An electron outside a charged metal sphere

The sphere has radius a = 15 and charge 2, and the electron has ℓ = 8. At height z, with the centrifugal term included, v = 0.25/z − 0.25/(z + 30) − 43.5/(z + 15)² + 2/(z + 15). In atomic units H = −½ d²/dz² + V on the continuum z > 0, with a hard wall at 0 and V = −v. Enclose E, the second level.

Bounds are rounded outwards (lower ones down, upper ones up). Gaps come from the printed numbers.

Near 0, v ≈ 0.25/z − 41/600, and far out v ≈ 2/(z + 15) − 36/(z + 15)² + 1687.5/(z + 15)⁴.

Some values, each from the unrounded v:
z | z·v | V
1 | 0.197 | −0.197
3 | 0.158 | −0.0526
8 | 0.235 | −0.0294
20 | 0.583 | −0.0291
30 | 0.814 | −0.0271
50 | 1.12 | −0.0223
80 | 1.37 | −0.0171
200 | 1.70 | −0.00852

Temple's E ≥ ⟨H⟩ − variance/(ρ − ⟨H⟩) needs a floor ρ under all but two levels. Counting nodes in a staircase below V gives ρ = −0.01853.

Lehmann's and Ritz's bounds from z (1 + (α − 0.25)z)exp(−αz), with a geometric sequence of α chosen afresh in each row. The moments (uncertified) are Ritz's, and the variance is that of the mixture with the highest Temple bound. Gaps are relative to the binding at the best upper bound.
functions | first α | ratio | ⟨z⟩ | ⟨v⟩ | variance | lower | upper | gap/binding | seconds, given the α
2 | 0.064 | 1.3 | 60.6 | 0.0209 | 1.2e-5 | −0.0254 | −0.0186 | 0.31 | 0.01
3 | 0.11 | 1.3 | 32.8 | 0.0273 | 1.5e-6 | −0.02238 | −0.02192 | 0.021 | 0.01
4 | 0.09 | 1.5 | 37.6 | 0.0262 | 9.5e-7 | −0.02209 | −0.02181 | 0.013 | 0.02
6 | 0.09 | 1.3 | 33.1 | 0.0272 | 5.7e-8 | −0.021980 | −0.021966 | 6.4e-4 | 0.02
9 | 0.09 | 1.2 | 33.1 | 0.0272 | 1.2e-9 | −0.02196889 | −0.02196857 | 1.5e-5 | 0.03
13 | 0.06 | 1.2 | 33.1 | 0.0272 | 9.2e-12 | −0.0219685933 | −0.0219685908 | 1.1e-7 | 0.05

So −0.0219685933 ≤ E ≤ −0.0219685908. Half of the variance comes from z < 35 with two functions, and from z < 95 with 13. The state is bound by about 598 meV, 1.8 nm above the wall on average.

Varying a:
a | lower | upper
5.25 | −0.020032 | −0.020031
10.5 | −0.020330 | −0.020329
15 | −0.021969 | −0.021968
21 | −0.023909 | −0.023908
42 | −0.022487 | −0.022486